Bound states of a network with four attractive vertices and four leads

The wires are DF, EH, FI, FL, HK, IJ of length 1; AB, AC, CD, DE, DH, EG of length 2; AG, IL, JK of length 3. Half-infinite leads start at A and L (three of them). A continuous ψ has the energy ∫ψ′² + Σαψ(vertex)², with α = −1 at B, C, J and K; α = 0 at A, E, H and I; α = 2 at D, F, G and L. Count the levels λ = −κ² below the continuum, and bound them.

Bounds on λ and κ are rounded outwards (lower ones down, upper ones up), and for the supersolution κ coth κℓ is rounded down and κ/sinh κℓ up. Percentages and factors come from the printed bounds, and are rounded up.

For given vertex values, named after the vertices, the least energy is approached with ψ linear on the wires and nearly constant on the leads:

4A²/3 − B²/2 + 9D²/2 + 2E² + 5F² + 17G²/6 + 5H²/2 + 7I²/3 + J²/3 + K²/3 + 10L²/3 − AB − AC − 2AG/3 − CD − DE − 2DF − DH − EG − 2EH − 2FI − 2FL − 2HK − 2IJ − 2IL/3 − 2JK/3
= −(1/2)(B + A)² + (11/6)(A − 3C/11 − 2G/11)² − (3/22)(C + 11D/3 + 2G/3)² + (17/6)(G + 2D/17 − 3E/17)² + (65/34)(E − 3D/13 − 34H/65)² + (161/26)(D − 26F/161 − 19H/161)² + (1522/805)(H − 95F/1522 − 805K/1522)² + (1/3)(J − 3I − K)² − (805/1522)(K + 19F/161 + 1522I/805)² + (779/161)(F − 142I/779 − 161L/779)² + (12424/11685)(I − 6025L/12424)² + (35739/12424)L².

With three negative squares, there are exactly three negative levels.

Cutting every wire at its midpoint lowers all levels, and forcing ψ = 0 at a vertex's neighbours raises the lowest. Either way, each attractive vertex is left at the centre of a star, whose κ solves one equation.

vertex | cut star | pinned star
B | κ[tanh(κ)] = 1, κ ≤ 1.2 | κ[coth(2κ)] = 1, κ ≥ 0.957
C | κ[2 tanh(κ)] = 1, κ ≤ 0.772 | unbound: Σ1/ℓ = 1 ≥ 1
J, K | κ[tanh(κ/2) + tanh(3κ/2)] = 1, κ ≤ 0.816 | unbound: Σ1/ℓ = 4/3 ≥ 1

So −1.44 ≤ λ₁ ≤ −0.915.

For given vertex values, the least energy plus κ²∫ψ² is a quadratic form. Its matrix Q has the diagonal α + κ×(leads) + Σκ coth κℓ and the off-diagonals −κ/sinh κℓ. At κ = 0.99, (κ coth κℓ, κ/sinh κℓ) is (1.307, 0.854) for ℓ = 1; (1.028, 0.279) for ℓ = 2; (0.995, 0.102) for ℓ = 3. Rounded down and applied to (2, 20, 1, 1, 1, 1, 1, 1, 1, 1, 1, 1), Q gives

A: 4.041×2 − 0.279×(20 + 1) − 0.102×1 = 2.121
B: 0.028×20 − 0.279×2 = 0.002
C: 1.056×1 − 0.279×(2 + 1) = 0.219
D: 6.391×1 − 0.279×(1 + 1 + 1) − 0.854×1 = 4.7
E: 3.363×1 − 0.279×(1 + 1) − 0.854×1 = 1.951
F: 5.921×1 − 0.854×(1 + 1 + 1) = 3.359
G: 4.023×1 − 0.102×2 − 0.279×1 = 3.54
H: 3.642×1 − 0.279×1 − 0.854×(1 + 1) = 1.655
I: 3.609×1 − 0.854×(1 + 1) − 0.102×1 = 1.799
J: 1.302×1 − 0.854×1 − 0.102×1 = 0.346
K: 1.302×1 − 0.854×1 − 0.102×1 = 0.346
L: 7.272×1 − 0.854×1 − 0.102×1 = 6.316

Such a positive vector with no negative row (a supersolution) makes Q positive semidefinite, so λ₁ ≥ −0.9801. In general Q has one negative pivot for each level below −κ². Take the pivots from A to L.

At κ = 0.981 they are 4.01, 0.00080, 0.536, 6.22, 3.33, 5.79, 3.85, 3.38, 3.46, 1.08, 1.06, 7.09, and at 0.98 the negative one is B's −0.00013, so −0.9624 ≤ λ₁ ≤ −0.9604.
At κ = 0.493 they are 2.34, −0.425, 0.241, 4.28, 2.34, 5.02, 3.09, 2.32, 2.52, 0.261, 0.0066, 0.836, and at 0.492 the negative ones are B's −0.43 and L's −3.4, so −0.24305 ≤ λ₂ ≤ −0.24206.
At κ = 0.329 they are 1.90, −0.544, 0.050, 0.436, 1.68, 2.24, 0.290, −32.1, 2.48, 0.082, 0.091, 4.18, and at 0.328 the negative ones are B's −0.54, G's −4.3 and K's −0.25, so −0.10825 ≤ λ₃ ≤ −0.10758.

Against those upper bounds, κ² of the deepest cut stars overstates the binding energies by at most 50%, a factor of 2.8 and a factor of 6.2, and the supersolution, with κ set just above the numerical ground state's, overstates the first by at most 2.1%.